A lower bound on the ²S energy of Te⁴³⁺, starting from three moments of the distance between electrons

In Te⁴³⁺, N = 9 electrons move around a fixed nucleus of charge Z = 52. In atomic units their nonrelativistic Hamiltonian is H = Σ h_i + Σ 1/r_ij, with h = −½∇² − Z/r and the second sum over the 36 pairs. We bound E, the lowest energy with total spin S = 1/2, orbital angular momentum L = 0 and even parity, in the continuum and not just in a basis set. H conserves those and the z components of S and L, so we fix them all. States and levels of H always mean those of this sector. Working is shown rounded, but the final bounds have been verified in interval arithmetic from the exact integrals. Bounds on E are rounded outwards, and the windows between them come from the printed numbers. Some other working uses unrounded values, so its last digits may not match, and a number printed as zero may only be small.

Shells and pairs
The levels of h are −Z²/2n², which is −1352 for the K shell (1s) and −338 for the L shell (2s and 2p). Call everything orthogonal to them external, or X. There h ≥ −Z²/18 = −150.2. The lowest occupation of the shells is K²L⁷, with a one-electron energy of −(15/8)Z² = −5070. Its only ²S term comes from the configuration 1s² 2s 2p⁶.

The mean of any function of r₁₂ in a pair state is a combination of the direct and exchange radial integrals F^k and G^k of its k-th Legendre component. For Z = 1 these are:
integral | r₁₂ | 1/r₁₂ | 1/r₁₂²
F⁰(1s,1s) | 35/16 | 5/8 | 2/3
F⁰(1s,2s) | 1007/162 | 17/81 | 0.09007
G⁰(1s,2s) | −896/19683 | 16/729 | 512/10935
F⁰(1s,2p) | 2549/486 | 59/243 | 0.08833
G¹(1s,2p) | −896/2187 | 112/2187 | 256/3645
F⁰(2s,2s) | 2167/256 | 77/512 | 4/105
F⁰(2s,2p) | 2001/256 | 83/512 | 17/420
G¹(2s,2p) | −837/256 | 45/512 | 3/56
F⁰(2p,2p) | 1815/256 | 93/512 | 11/210
F²(2p,2p) | −165/256 | 45/512 | 2/21

They scale as 1/Z, Z and Z². Here are the pair states at Z = 52, with the mean number of pairs that the ²S term has in each.
pair | number | integrals | ⟨r₁₂⟩ | ⟨1/r₁₂⟩ | ⟨1/r₁₂²⟩
1s² ¹S | 1 | F⁰ | 0.04207 | 32.50 | 1803
1s2s ¹S | 1/2 | F⁰ + G⁰ | 0.1187 | 12.05 | 370.1
1s2s ³S | 3/2 | F⁰ − G⁰ | 0.1204 | 9.772 | 116.9
1s2p ¹P° | 3 | F⁰ + (1/3)G¹ | 0.09824 | 13.51 | 302.1
1s2p ³P° | 9 | F⁰ − (1/3)G¹ | 0.1035 | 11.74 | 175.5
2s² ¹S | 0 | F⁰ | 0.1628 | 7.820 | 103.0
2s2p ¹P° | 3/2 | F⁰ + (1/3)G¹ | 0.1294 | 9.953 | 157.7
2s2p ³P° | 9/2 | F⁰ − (1/3)G¹ | 0.1713 | 6.906 | 61.16
2p² ¹S | 1 | F⁰ + (2/5)F² | 0.1314 | 11.27 | 244.6
2p² ³P | 9 | F⁰ − (1/5)F² | 0.1388 | 8.531 | 90.13
2p² ¹D | 5 | F⁰ + (1/25)F² | 0.1358 | 9.628 | 151.9
The pairs 2s² ¹S and 2p² ¹S have the same symmetry. The element between them, −G¹(2s,2p)/√3, is 0.03630 for r₁₂ and −2.639 for 1/r₁₂.

The upper bound
Summed over the pairs, the repulsion is 32.50 + (1/2)·12.05 + (3/2)·9.772 + 3·13.51 + 9·11.74 + (3/2)·9.953 + (9/2)·6.906 + 11.27 + 9·8.531 + 5·9.628 = 381.6, so the hydrogenic state has the energy −4688.4. With Z − q in place of Z in its orbitals, it has −(15/8)(Z² − q²) + 7.338(Z − q). That is least at q = 1.96, and gives E ≤ −4695.6. Hydrogenic orbitals with the separate charges 51.6 for 1s, 49.8 for 2s and 48.3 for 2p, made orthogonal in order of n, give E ≤ −4699.7.

A first lower bound
Bazley's inequality says that 1/r₁₂ ≥ Π(Π r₁₂ Π)⁻¹Π for any projector Π on pair states. For each pair we may choose Π according to where the other electrons are, since that commutes with everything that acts on the pair. Take Π to project on the KK, KL or LL pair states, whichever makes the number of K electrons 2. The resulting Hamiltonian conserves the occupation of the shells. With two K electrons, each pair within the K and L shells keeps a repulsion of 1/⟨r₁₂⟩. The exception is 2s² ¹S with 2p² ¹S, whose 2 × 2 matrix has to be inverted. That gives them 6.546 and 8.111, with −1.809 between them. All other pairs keep nothing.

In K²L⁷ the repulsion kept is 23.77 + (1/2)·8.427 + (3/2)·8.305 + 3·10.18 + 9·9.663 + (3/2)·7.731 + (9/2)·5.839 + 8.111 + 9·7.203 + 5·7.361 = 305.6, which gives an energy of −4764.4. In K²L⁶X, the K and L electrons must have spin 0 or 1. Of such terms, 1s² 2s² 2p⁴ ³P keeps the least repulsion, 23.77 + 8.427 + 3·8.305 + 2·10.18 + 6·9.663 + 6.546 + 2·7.731 + 6·5.839 + (1/3)·8.111 + 4·7.203 + (5/3)·7.361 = 236.3. In the same way, each other occupation that occurs in the sector has a floor under its energy.
occupation | one-electron energy ≥ | lowest term | repulsion kept | floor
K²L⁶X | −4882.2 | 1s² 2s² 2p⁴ ³P | 236.3 | −4645.9
K²L⁵X² | −4694.4 | 1s² 2s² 2p³ ⁴S° | 181.9 | −4512.6
KL⁸ | −4056.0 | – | 0 | −4056.0
KL⁷X | −3868.2 | – | 0 | −3868.2
KL⁶X² | −3680.4 | – | 0 | −3680.4
L⁸X | −2854.2 | – | 0 | −2854.2
L⁷X² | −2666.4 | – | 0 | −2666.4
Of the remaining occupations that symmetry doesn't rule out, K²L⁴X³ has the lowest floor, −4371.5.
Every floor is higher, so E ≥ −4764.5.

Spending the spare energy
The other occupations have energy to spare, and we can trade it for more repulsion in the lowest one. Write V = 1/r₁₂, W = Π(Π r₁₂ Π)⁻¹Π and Q = 1 − Π. Bazley's inequality loses Δ = ΠVΠ − W. For any operator Y, expanding (1 − r₁₂Y)†V(1 − r₁₂Y) ≥ 0 gives V ≥ Y + Y† − Y†r₁₂Y. With Y = (1 − τ)W + τVΠ, that is V ≥ ΠVΠ − (1 − τ)²Δ + τ(QVΠ + ΠVQ). The last term takes the pair out of Π, and we remove it by completing a square with any κ > 0:
V ≥ ΠVΠ − (1 − τ)²Δ − τ²σ²/κ − κQ, where σ² = ΠV²Π − (ΠVΠ)².
The best τ is Δκ/(Δκ + σ²), which recovers τΔ. In return, a pair that is outside Π now attracts with strength κ. We use this only where the other electrons' shells are those of K²L⁷ less a pair in Π, with its own κ and τ for KK, KL and LL pairs, and keep Bazley's inequality elsewhere.

For example, 1s2p ³P° has Δ = 11.74 − 1/0.1035 = 2.07 and σ² = 175.5 − 11.74² = 37.8. For small κ a class of pairs recovers about κΔ²/σ². Q can be divided as well. Let a pair with both electrons external pay κ′ in place of κ. If σ′² is the share of σ² that comes from such states, then σ²/κ becomes (σ² − σ′²)/κ + σ′²/κ′. Finding σ′² takes further exact integrals, beyond the three moments. Summed over the pairs:
pairs | Δ | σ² | σ′² | Δ²/σ²
KK | 8.73 | 746 | 518 | 0.10
KL | 32.7 | 843 | 313 | 1.3
LL | 34.6 | 712 | 422 | 1.7

Each other occupation pays for every pair whose removal leaves the same shells as removing a pair from K²L⁷. Its spare energy, the height of its floor above −4764.4, has to cover both that payment and the gain in the bound.
occupation | spare energy | payment
K²L⁶X | 118.5 | 2κ_KL + 6κ_LL
K²L⁵X² | 251.9 | κ′_LL
KL⁸ | 708.4 | 8κ_KK + 28κ_KL
KL⁷X | 896.2 | κ_KK + 7κ_KL
KL⁶X² | 1084 | κ′_KL
L⁸X | 1910 | 8κ_KK
L⁷X² | 2098 | κ′_KK

The occupation with the least to spare for each payment is K²L⁶X. A unit of its spare energy buys at first 1.3/2 = 0.63 from KL pairs or 1.7/6 = 0.28 from LL pairs, if κ′ = κ. It pays nothing for KK pairs, so only the other occupations limit κ_KK. We optimize the prices in several forms, to two digits, and note which occupation has the least left over.
form | κ_KK | κ_KL | κ_LL | κ′_KK | κ′_KL | κ′_LL | least left over | gain
all equal | 11 | 11 | 11 | 11 | 11 | 11 | K²L⁶X | 22.8
only KK pairs | 88 | 0 | 0 | 88 | 0 | 0 | KL⁸ | 4.4
only KK and KL pairs | 2.3 | 24 | 0 | 2.3 | 24 | 0 | KL⁸ | 16.0
only KK and LL pairs | 86 | 0 | 16 | 86 | 0 | 16 | KL⁸ | 19.5
κ′ = κ in each class | 27 | 16 | 9.9 | 27 | 16 | 9.9 | K²L⁶X | 25.8
all free | 33 | 14 | 8.6 | 2000 | 1000 | 210 | K²L⁶X | 36.9

The proof
KK pairs: σ²/κ is 228/33 + 518/2000 = 7.18, so take τ = 0.55 ≈ 8.73/(8.73 + 7.18). The loss is 0.45²·8.73 + 0.55²·7.18 = 3.94.
KL pairs: σ²/κ is 530/14 + 313/1000 = 38.2, so take τ = 0.46 ≈ 32.7/(32.7 + 38.2). The loss is 0.54²·32.7 + 0.46²·38.2 = 17.6.
LL pairs: σ²/κ is 290/8.6 + 422/210 = 35.7, so take τ = 0.49 ≈ 34.6/(34.6 + 35.7). The loss is 0.51²·34.6 + 0.49²·35.7 = 17.6.
So K²L⁷ keeps a repulsion of 381.6 − 39.2 = 342.4, for an energy of −4727.6. After paying, the lowest other floors are −4645.9 − 2·14 − 6·8.6 = −4725.5 for K²L⁶X, −4512.6 − 210 = −4722.6 for K²L⁵X² and −4056.0 − 8·33 − 28·14 = −4712.0 for KL⁸.

Result
−4727.6 ≤ E ≤ −4699.7. The window of 27.9 is 7.3% of the hydrogenic state's repulsion, where Bazley's inequality alone left 64.8.